Quantum Max Cut on a graph with 14 vertices and 19 edges, with weights

On 14 qubits, hᵢⱼ = (1 − SWAPᵢⱼ)/2 projects on a singlet. Bound the top eigenvalue λ of Σ w hᵢⱼ over the 19 edges:
w = 3 on 1–2, 3–14, 4–5, 9–14
w = 2 on 1–6, 2–3, 3–4, 5–6, 6–7, 7–8, 7–12, 8–9, 11–12, 12–13
w = 1 on 7–11, 9–10, 10–11, 10–14, 13–14

Bounds are rounded outwards (lower ones down, upper ones up). Percentages come from the printed bounds, and the share of λ that the matching achieves is rounded down.

Any state's score bounds λ from below. A maximum cut, {1,3,5,7,9,11,13} | {2,4,6,8,10,12,14}, misses 7–11, 10–14, and scores 35/2 as a product state. Singlets on the matching 1–2, 3–14, 4–5, 6–7, 8–9, 10–11, 12–13 leave 1/4 on the other edges, and score 16 + 21/4 = 21.25.

From above, a star of d edges has Σh ≤ (d+1)/2, so the positive parts of 2⟨h⟩ − 1 form a fractional matching. Its dual, yᵢ + yⱼ ≥ w with y = 5/2 on {4,14}, 3/2 on {1,2,6,8,12} and 1/2 on {3,5,7,9,10,11,13}, gives λ ≤ (37 + 16)/2 = 26.5.

Squares of Hermitian operators are nonnegative, and expand by h² = h and {hᵢⱼ, hᵢₖ} = (hᵢⱼ + hᵢₖ − hⱼₖ)/2. Images are under (1 5)(2 4).
  (4 − 3h₁,₂ − 2h₁,₆)² = 16 − 12h₁,₂ − 9h₁,₆ − 3h₂,₆, weight 44, 2 images
  (4 − 3h₁,₂ − 2h₂,₃)² = 16 − 12h₁,₂ − 9h₂,₃ − 3h₁,₃, weight 28, 2 images
  (2 − (h₂,₃ + h₃,₄ + h₃,₁₄))² = 4 − 2(h₂,₃ + h₃,₄ + h₃,₁₄) − 0.5(h₂,₄ + h₂,₁₄ + h₄,₁₄), weight 162
  (7 − 3(h₁,₆ + h₅,₆) − 4h₆,₇)² = 49 − 22.5(h₁,₆ + h₅,₆) − 28h₆,₇ − 4.5h₁,₅ − 6(h₁,₇ + h₅,₇), weight 8
  (7 − 4(h₆,₇ + h₇,₈) − h₇,₁₁ − 2h₇,₁₂)² = 49 − 26(h₆,₇ + h₇,₈) − 8(h₇,₁₁ + h₆,₈) − 15h₇,₁₂ − 2(h₆,₁₁ + h₈,₁₁) − 4(h₆,₁₂ + h₈,₁₂) − h₁₁,₁₂, weight 14
  (7 − 4h₇,₈ − 5h₈,₉)² = 49 − 30h₇,₈ − 35h₈,₉ − 10h₇,₉, weight 7
  (5 − 3(h₈,₉ + h₉,₁₄) − 2h₉,₁₀)² = 25 − 13.5(h₈,₉ + h₉,₁₄) − 10h₉,₁₀ − 3(h₈,₁₀ + h₁₀,₁₄) − 4.5h₈,₁₄, weight 24
  (4 − h₇,₁₁ − 3h₁₀,₁₁ − 2h₁₁,₁₂)² = 16 − 4.5h₇,₁₁ − 10.5h₁₀,₁₁ − 8h₁₁,₁₂ − 1.5h₇,₁₀ − h₇,₁₂ − 3h₁₀,₁₂, weight 28
  (3 − (h₇,₁₂ + h₁₁,₁₂) − 2h₁₂,₁₃)² = 9 − 3.5(h₇,₁₂ + h₁₁,₁₂) − 6h₁₂,₁₃ − 0.5h₇,₁₁ − (h₇,₁₃ + h₁₁,₁₃), weight 96
  (5 − 3(h₃,₁₄ + h₉,₁₄) − (h₁₀,₁₄ + h₁₃,₁₄))² = 25 − 13.5(h₃,₁₄ + h₉,₁₄) − 5.5(h₁₀,₁₄ + h₁₃,₁₄) − 4.5h₃,₉ − 1.5(h₃,₁₀ + h₃,₁₃ + h₉,₁₀ + h₉,₁₃) − 0.5h₁₀,₁₃, weight 24
  (6 − 3(h₃,₁₄ + h₉,₁₄) − h₁₀,₁₄ − 2h₁₃,₁₄)² = 36 − 18(h₃,₁₄ + h₉,₁₄) − 7h₁₀,₁₄ − 13h₁₃,₁₄ − 4.5h₃,₉ − 1.5(h₃,₁₀ + h₉,₁₀) − 3(h₃,₁₃ + h₉,₁₃) − h₁₀,₁₃, weight 12
The weighted sum is ≥ 0, with constant 2×44×16 + 2×28×16 + 162×4 + 8×49 + 14×49 + 7×49 + 24×25 + 28×16 + 96×9 + 24×25 + 12×36 = 7317. Dropping non-edges, each coefficient of −h should reach 288w:
  1–2, 4–5: 44×12 + 28×12 = 864
  1–6, 5–6: 44×9 + 8×22.5 = 576
  2–3, 3–4: 28×9 + 162×2 = 576
  3–14: 162×2 + 24×13.5 + 12×18 = 864
  6–7: 8×28 + 14×26 = 588
  7–8: 14×26 + 7×30 = 574, short by 2
  7–11: 14×8 + 28×4.5 + 96×0.5 = 286, short by 2
  7–12: 14×15 + 28×1 + 96×3.5 = 574, short by 2
  8–9: 7×35 + 24×13.5 = 569, short by 7
  9–10: 24×10 + 24×1.5 + 12×1.5 = 294
  9–14: 2×24×13.5 + 12×18 = 864
  10–11: 28×10.5 = 294
  10–14: 24×3 + 24×5.5 + 12×7 = 288
  11–12: 14×1 + 28×8 + 96×3.5 = 574, short by 2
  12–13: 96×6 = 576
  13–14: 24×5.5 + 12×13 = 288
Since h ≤ 1, λ ≤ (7317 + 15)/288 < 25.4584.

Diagonalization certifies 23.6778 ≤ λ ≤ 23.6779. Measured from the lower end, the stars are 12% off and these squares 7.5%. At level k of a hierarchy, a semidefinite program finds the best sum of squares of degree-k polynomials in Paulis or swaps:
  Pauli level 1 (69 moments): λ ≤ 34.0081, 44% off
  swap level 1 (1932 moments, 2 s): λ ≤ 24.0715, 1.7% off
  Pauli level 2 (1932 moments, 3 s): λ ≤ 23.7636, 0.36% off

Uncertified ⟨h⟩ at swap level 1 (in brackets, the top eigenstate), for one edge of each symmetry class: 0.84 (0.85) on 1–2, 0.60 (0.57) on 1–6, 0.58 (0.55) on 2–3, 0.71 (0.70) on 3–14, 0.68 (0.65) on 6–7, 0.70 (0.70) on 7–8, 0.26 (0.23) on 7–11, 0.49 (0.48) on 7–12, 0.71 (0.68) on 8–9, 0.41 (0.35) on 9–10, 0.69 (0.71) on 9–14, 0.89 (0.91) on 10–11, 0.24 (0.22) on 10–14, 0.53 (0.52) on 11–12, 0.83 (0.84) on 12–13, 0.46 (0.42) on 13–14. The relaxation puts 24.003 on the 78 pairs within {1…7,9…14}, where a total spin ≥ 1/2 allows (13 − 1)(13 + 3)/8 = 24. That constraint alone gains almost nothing.

By the printed squares alone, the matching achieves 21.25/25.4584 ≥ 83.4% of λ.